Free energy of the spin-½ Heisenberg antiferromagnet on the square lattice with second neighbours at T = 10

The infinite square lattice with second neighbours has a site at each integer (x,y). Sites that differ by (1,0) or (0,1) share a bond of type 1, and those that differ by (1,−1) or (1,1) share a bond of type 2. Each site has Pauli matrices σ = (X, Y, Z), and H is the sum of σᵢ·σⱼ over bonds of type 1 and 2 σᵢ·σⱼ over bonds of type 2. Bound f = −T ln tr e^(−H/T) per site.

Bounds are rounded outwards (lower ones down, upper ones up). Gaps and their scale Δ come from the printed numbers, and Δ is rounded up.

Cover the lattice with copies of a tile of N sites. The product of their Gibbs states gives Nf ≤ −T ln tr e^(−H_tile/T) + ⟨cut bonds⟩ (Gibbs–Bogoliubov). For a lower bound, put bonds related by H's symmetries in one class, and divide each coupling in the tile by the share of its class that the tiles keep. H is then the mean of that tiling's symmetric images, and as f is concave in H, Nf is at least the scaled tile's free energy.

The tile 1 = (0,0), 2 = (1,1), repeated by (1,0) and (0,2), has these levels.
total spin 0: −6
total spin 1: 2
The trace is e^(3/5) + 3e^(−1/5) ≈ 4.2783, and the cut bonds average zero, so f ≤ −7.2677. It lacks a class of bond, and so gives no lower bound.

The tile 1 = (−1,−1), 2 = (0,0), 3 = (1,1), repeated by (1,0) and (0,3), has these levels.
total spin 1/2: −8, 0
total spin 3/2: 4
The trace is 2e^(4/5) + 2 + 4e^(−2/5) ≈ 9.1324, so f ≤ −7.3727.

The tile 1 = (−1,−1), 2 = (0,−1), 3 = (−1,0), 4 = (0,0), repeated by (2,0) and (0,2), has these levels.
total spin 0: −12, −4
total spin 1: −4 (×2), 0
total spin 2: 8
The trace is e^(6/5) + 7e^(2/5) + 3 + 5e^(−4/5) ≈ 19.0095, so f ≤ −7.3623. Scaling 1–2, 1–3, 2–4, 3–4 by 2 and 2–3, 1–4 by 4 makes the trace e^(24/5) + 6e^(8/5) + 1 + 3e^(−4/5) + 5e^(−12/5) ≈ 154.03, so f ≥ −12.5929.

The tile 1 = (0,0), 2 = (−1,1), 3 = (0,1), 4 = (1,1), 5 = (0,2), repeated by (5,0) and (2,1), has these levels.
total spin 1/2: −16, −12, −4 (×2), 0
total spin 3/2: −6, 2 (×3)
total spin 5/2: 12
The trace is 2e^(8/5) + 2e^(6/5) + 4e^(3/5) + 4e^(2/5) + 2 + 12e^(−1/5) + 6e^(−6/5) ≈ 43.434, so f ≤ −7.5424. Scaling 1–2, 1–3, 2–3, 1–4, 3–4, 2–5, 3–5, 4–5 by 5/2 makes the trace 2e^(4) + 2e^(3) + 4e^(3/2) + 4e^(1) + 2 + 12e^(−1/2) + 6e^(−3) ≈ 187.74, so f ≥ −10.4702.

The tile 1 = (−1,−1), 2 = (−2,0), 3 = (0,0), 4 = (−1,1), 5 = (1,1), 6 = (0,2), repeated by (3,0) and (1,2), has these levels.
total spin 0: the characteristic polynomial has the factor E³ + 30E² + 108E − 408, and the levels are −25.035, −10, −7.222, −2, 2.257
total spin 1: the characteristic polynomial has the factor E⁴ + 20E³ − 32E² − 1104E + 112, and the levels are −18.482, −4 − 2√17, −10, −8.592, −6, 0.101, 2, −4 + 2√17, 6.972
total spin 2: −6, 2 (×2), 6, 10
total spin 3: 14
With them unrounded, the trace is e^(2.50) + 3e^(1.85) + 3e^(1.22) + 4e^(1) + 3e^(0.86) + … ≈ 101.469, so f ≤ −7.6995.

These are the bounds from the tiles found to keep the most squared coupling, with times that leave out that search.
N | bonds kept | f ≥ | f ≤ | time
2 | 1 of 8 | – | −7.2677 | <0.01 s
3 | 2 of 12 | – | −7.3727 | <0.01 s
4 | 6 of 16 | −12.5929 | −7.3623 | 0.02 s
5 | 8 of 20 | −10.4702 | −7.5424 | 0.02 s
6 | 7 of 24 | – | −7.6995 | 0.01 s
7 | 14 of 28 | −10.1484 | −7.5974 | 0.03 s
8 | 17 of 32 | −9.7753 | −7.6892 | 0.05 s
9 | 12 of 36 | – | −7.8021 | 0.04 s
10 | 23 of 40 | −9.4918 | −7.7535 | 0.2 s
11 | 26 of 44 | −9.4855 | −7.7514 | 0.7 s
12 | 30 of 48 | −9.3212 | −7.8006 | 3 s

Now order the sites by y, then x. Give each a shield, a few earlier sites, and let h be its bonds to earlier sites. By strong subadditivity, f is at least the mean over sites of ⟨h⟩ − T[S(site and shield) − S(shield)]. Each term alone is at least −T ln λmax(R), where R is e^(−h/T) traced over the site.
(0,0) has the earlier neighbours (−1,0), (1,−1), (0,−1), (−1,−1), and R has eigenvalues 2.000, 2.086 (×3), 2.099, 2.282 (×3), 2.377 (×3), 2.661 (×5). Its shield then grows by (−2,0), (2,−1).
So −10 ln(2.661) gives f ≥ −9.79. The Markov entropy decomposition instead minimizes that mean over density matrices that agree wherever their images under H's symmetries overlap, with shields grown to k sites. Its gap to the best tiling's f ≤ −7.8021 is given relative to Δ = 1.52, the most that the best lower bound lets f lie below −T ln 2.
k | unknown averages | f ≥ | gap/Δ | time
4 | 22 | −8.7792 | 64% | 0.2 s
5 | 60 | −8.4660 | 44% | 0.4 s
6 | 294 | −8.4448 | 42% | 4 s

These are some uncertified averages in the density matrices that attain those bounds, with a dash where none of them holds the sites.
average | k = 4 | k = 5 | k = 6
⟨XX⟩ on (0,0), (1,0) | −0.041 | −0.051 | −0.045
⟨XX⟩ on (0,0), (1,−1) | −0.278 | −0.230 | −0.233
⟨ZZ⟩ on (0,0), (−2,0) | 0.323 | 0.099 | 0.110
⟨ZZ⟩ on (−1,0), (1,−1) | 0.068 | 0.142 | 0.043
⟨ZZ⟩ on (1,−1), (−2,0) | – | −0.249 | −0.247

With translations as the only lattice symmetry, k = 5 gives −8.4848. For comparison, the high-temperature series −T ln 2 − 15T⁻¹ + 6T⁻² + (71/2)T⁻³ is no bound. It is set beside the bounds on f here.
T | k = 5 ≥ | tiles ≤ | series
40 | −28.118 | −27.949 | −28.097
20 | −14.636 | −14.307 | −14.594
10 | −8.466 | −7.802 | −8.336
5 | −6.483 | −5.164 | −5.942
5/2 | −6.639 | −4.457 | −4.501